Second-order bounds on the number of promoted electrons in trans-diphosphene

trans-Diphosphene, HPPH, is a chain H–P–P–H with dihedral angle τ (0° is cis), with its middle bond along z, lying in the yz plane when planar. It has P–H = 1.44 Å, P–P = 2.04 Å, ∠HPP = 94° and τ = 180°. Ĥ is the Coulomb Hamiltonian of 10 electrons (22 more are frozen) in 9 orbitals: 5bu² 6bu² 6ag² 7ag² 2au² of Hartree–Fock (RHF) in cc-pVDZ, and the 4 virtual combinations closest to the STO-3G space. Its rounded integrals define a finite-basis problem, not the continuum one. Energies are in Eh, with totals counted from E(RHF) = −682.612 Eh. The Fock levels are 5bu −0.715 (68% on P), 6bu −0.489 (82% on P), 6ag −0.477 (59% on P), 7ag −0.366 (92% on P), 2au −0.352 (100% on P), 2bg 0.105 (100% on P), 7bu 0.342 (81% on P), 8ag 0.433 (61% on P) and 8bu 0.442 (69% on P). Percentages are uncertified weights of orbitals on sets of like atoms and, below, of vectors in excitations i → a of the RHF determinant (only the largest are listed).

ψ is the lowest of 1402 ¹Ag states (in C₂h), and A is the number of promoted electrons, the total occupation of the orbitals that RHF leaves empty. Operators are projected on these states. Enclose ⟨A⟩ in ψ with a width quadratic in the error of the trial states φ: configuration interaction with at most a given number of unpaired electrons, the seniority. A sharp floor under the second level may be used. Bounds are rounded outwards. Widths are taken from the printed bounds; other table entries, intermediate steps and diagnostics use unrounded values.

As exceptions, shares of the width and ratios quoted in the text come from the printed numbers. The bound s on the sine of φ's angle to ψ is rounded up.

The one-electron matrix of A has the rounded eigenvalues 0 (×5), 1 (×4). Filling the unrounded ones from either end with 5 pairs gives A₋ = 0 ≤ A ≤ A₊ = 8. The second ¹Ag level (85% 7ag² → 2bg²), rounded down, is β = 0.338. A verified Cholesky factorization of Ĥ − β plus a rank-one term proves that only ψ lies below it (this step needs the whole matrix, and is not timed below). Let E and a be the means in φ, r = (Ĥ − E)φ, σ = ‖r‖ and f = (A − a)φ. By Temple and Eckart, the sine of φ's angle to ψ is at most s = σ/√(σ² + (β − E)²).

For x ⊥ φ, subtracting [Ĥ, |x⟩⟨φ| − |φ⟩⟨x|] from A leaves ⟨A⟩ unchanged since ψ is an eigenstate (the hypervirial theorem). In φ, the mean becomes a′ = a − 2⟨r, x⟩ and the spread ρ = ‖f − Kx‖, where K is Ĥ − E projected off φ. Splitting ψ along and across φ then puts ⟨A⟩ between a′ ∓ 2sρ + s²(A∓ − a′ ∓ 2σ‖x‖), and solving Kx ≈ f removes the term linear in s.

Seniority 4 has E = −0.0733 and σ = 0.03330, so s = 0.03330/√(0.03330² + 0.4113²) ≈ 0.0807. It has a = 0.1517, ‖f‖ = 0.5430 and ⟨r, f⟩ = 0. On f, K has mean 0.97009 and root mean square 1.0412, so the best multiple is x = (0.97009/1.0412²) f = 0.895 f, with ρ = 0.5430×√(1 − (0.97009/1.0412)²) ≈ 0.197. With x minimizing ρ among m vectors f, Kf, …:
m | ms | ρ | ‖x‖ | a′ | 2sρ | lower | upper
0 | – | 0.543 | 0 | 0.1517 | 0.0876 | 0.06 | 0.30
1 | 4 | 0.197 | 0.486 | 0.1517 | 0.0318 | 0.11 | 0.24
2 | 9 | 0.117 | 0.599 | 0.1543 | 0.0189 | 0.134 | 0.225
4 | 14 | 0.0386 | 0.711 | 0.1530 | 0.00623 | 0.145 | 0.211
8 | 20 | 0.00278 | 0.737 | 0.1529 | 0.000448 | 0.151 | 0.205
16 | 29 | 1.92×10⁻⁵ | 0.737 | 0.1529 | 3.10×10⁻⁶ | 0.151 | 0.205

At m = 8 the bounds are 0.1529 − 0.000448 − 0.00651×(0.153 + 0.049) and 0.1529 + 0.000448 + 0.00651×(7.847 + 0.049). The two terms in ρ are then 1.7% of the width, against 73% at m = 0. The last x is 66% 2au² → 2bg² and 6.0% RHF, and its largest contributions to a′ − a are 0.00026 (6bu 6ag 7ag 2au → 2bg 7bu 8ag 8bu), 0.00018 (5bu 6ag 7ag 2au → 2bg 7bu 8ag 8bu) and 9.4×10⁻⁵ (5bu 6bu 6ag 7ag → 7bu 8ag² 8bu).

Diagonalization gives 0.154, from which these errors are counted. Each row uses the first m within 15% of its best width (before clipping to A's range), and the last column divides its width by 0.154, the distance from RHF's 0 to the uncertified true 0.154 (A₋ or A₊ marks a bound no better than that):
φ | dimension | σ | s | error of a | of the last a′ | width at m = 0 | m used | lower | upper | relative width
RHF | 1 | 0.281 | 0.640 | −0.15 | −0.15 | 3.3 | 0 | A₋ | 3.3 | 21
seniority 0 | 126 | 0.212 | 0.494 | −0.049 | −0.074 | 2.5 | 2 | A₋ | 2.3 | 15
seniority 2 | 441 | 0.204 | 0.476 | −0.042 | −0.066 | 2.4 | 2 | A₋ | 2.2 | 14
seniority 4 | 1061 | 0.0333 | 0.0807 | −0.0021 | −0.00093 | 0.24 | 8 | 0.151 | 0.205 | 0.35
seniority 6 | 1346 | 0.0208 | 0.0505 | −0.00079 | −0.00036 | 0.14 | 8 | 0.152 | 0.174 | 0.14

For RHF the commutator gains less than 15%. From seniority 0 to seniority 6, s falls 9.8-fold, the plain width 18-fold and the corrected one 100-fold. Every other configuration has A ≥ 1, so the RHF determinant has a weight of at least 0.826 in ψ. The largest changes of occupation from RHF are 6ag −0.028, 2au −0.073, 2bg +0.080, 7bu +0.031 and 8ag +0.022 (uncertified).

Changing P–P from 2.04 Å, with new orbitals, seniority 6 gives:
P–P | RHF | range | s | m | ρ | a′ | lower | upper
1.80 Å | 0 | [0, 8] | 0.040 | 8 | 0.0014 | 0.118 | 0.117 | 0.131
2.40 Å | 0 | [0, 8] | 0.093 | 8 | 0.0080 | 0.236 | 0.231 | 0.304
2.80 Å | 0 | [0, 8] | 0.16 | 8 | 0.021 | 0.37 | 0.35 | 0.58
3.30 Å | 0 | [0, 8] | 0.26 | 8 | 0.047 | 0.59 | 0.50 | 1.14

So ⟨A⟩ rises at each step up to 2.80 Å.